Particular solutions in a convex triangle

The vertices are A(0, 0), B(4, 0) and C(0, 3), anticlockwise. Enclose the lowest eigenvalues of the continuum −∇² with hard walls.

Bounds are rounded outwards (lower ones down, upper ones up), and the relative error ε is rounded up.

In polar coordinates about a corner, with θ = 0 on the next side and continuous across the polygon, write [ν] = J_ν(2.05r) sin νθ. If ν is a multiple of 180°/angle, this vanishes on both adjacent sides. The sum u of the terms below solves −∇²u = 2.05²u exactly, and is fitted to be small on the walls. Every fit starts from an accurate finite-element estimate of the level.

corner | angle | terms | r, θ at (1, 1) | value there
A | 90° | 2.03[2] + 0.31[4] + 0.88[6] − 0.67[8] | 1.414, 45.0° | 0.973
B | 36.87° | none | 3.162, 18.4° | 0
C | 53.13° | 0.06[3.388] − 0.03[6.776] | 2.236, 26.6° | 0.025

side | u at its midpoint, corner by corner | proved bound on its size along the side
AB | −0.00117 | 0.0013
BC | 0.0025 | 0.0081
CA | 0 | 7.9×10⁻¹⁴⁰

On the disc of radius 1 about (1, 1), the angular mean of u is 0.998 J₀(2.05r), whose square integrates to 0.998²π×1²(J₀² + J₁²), with J₀ = 0.195 and J₁ = 0.573 at the rim. So ‖u‖ ≥ 1.07. Then ε = (wall maximum)√area/‖u‖ ≤ 0.0081√6/1.07 ≤ 0.019, and Moler–Payne puts a level between 2.05²/(1 ± ε), in [4.12, 4.29]. It is λ₁, since finite elements prove λ₂ ≥ 8.12. Longer sums, with the wavenumber refitted, give:

terms | relative error ε | lower | upper | time
8 | 0.014 | 4.14 | 4.26 | 60 ms
16 | 1.6×10⁻⁵ | 4.19885 | 4.19899 | 80 ms
24 | 1.2×10⁻⁶ | 4.198917 | 4.198928 | 0.1 s
32 | 6.9×10⁻⁸ | 4.19892195 | 4.19892254 | 0.2 s

With one corner left out and all 24 terms placed at the others, ε is 1.3×10⁻⁵ without C (ν = 3.388), 1.7×10⁻⁷ without B (ν = 4.882) and 5.1×10⁻⁹ without A (ν = 2).

Higher levels are enclosed in the same way, and numbered by finite-element bounds on their neighbours.

level | the one before ≤ | the next ≥ | ε, 32 terms | enclosure
2 | 4.20 | 10.9 | 6.7×10⁻⁷ | 8.199853 to 8.199865
3 | 8.20 | 13.3 | 1.2×10⁻⁶ | 11.106028 to 11.106056
4 | 11.2 | 16.7 | 5.8×10⁻⁶ | 13.62355 to 13.62372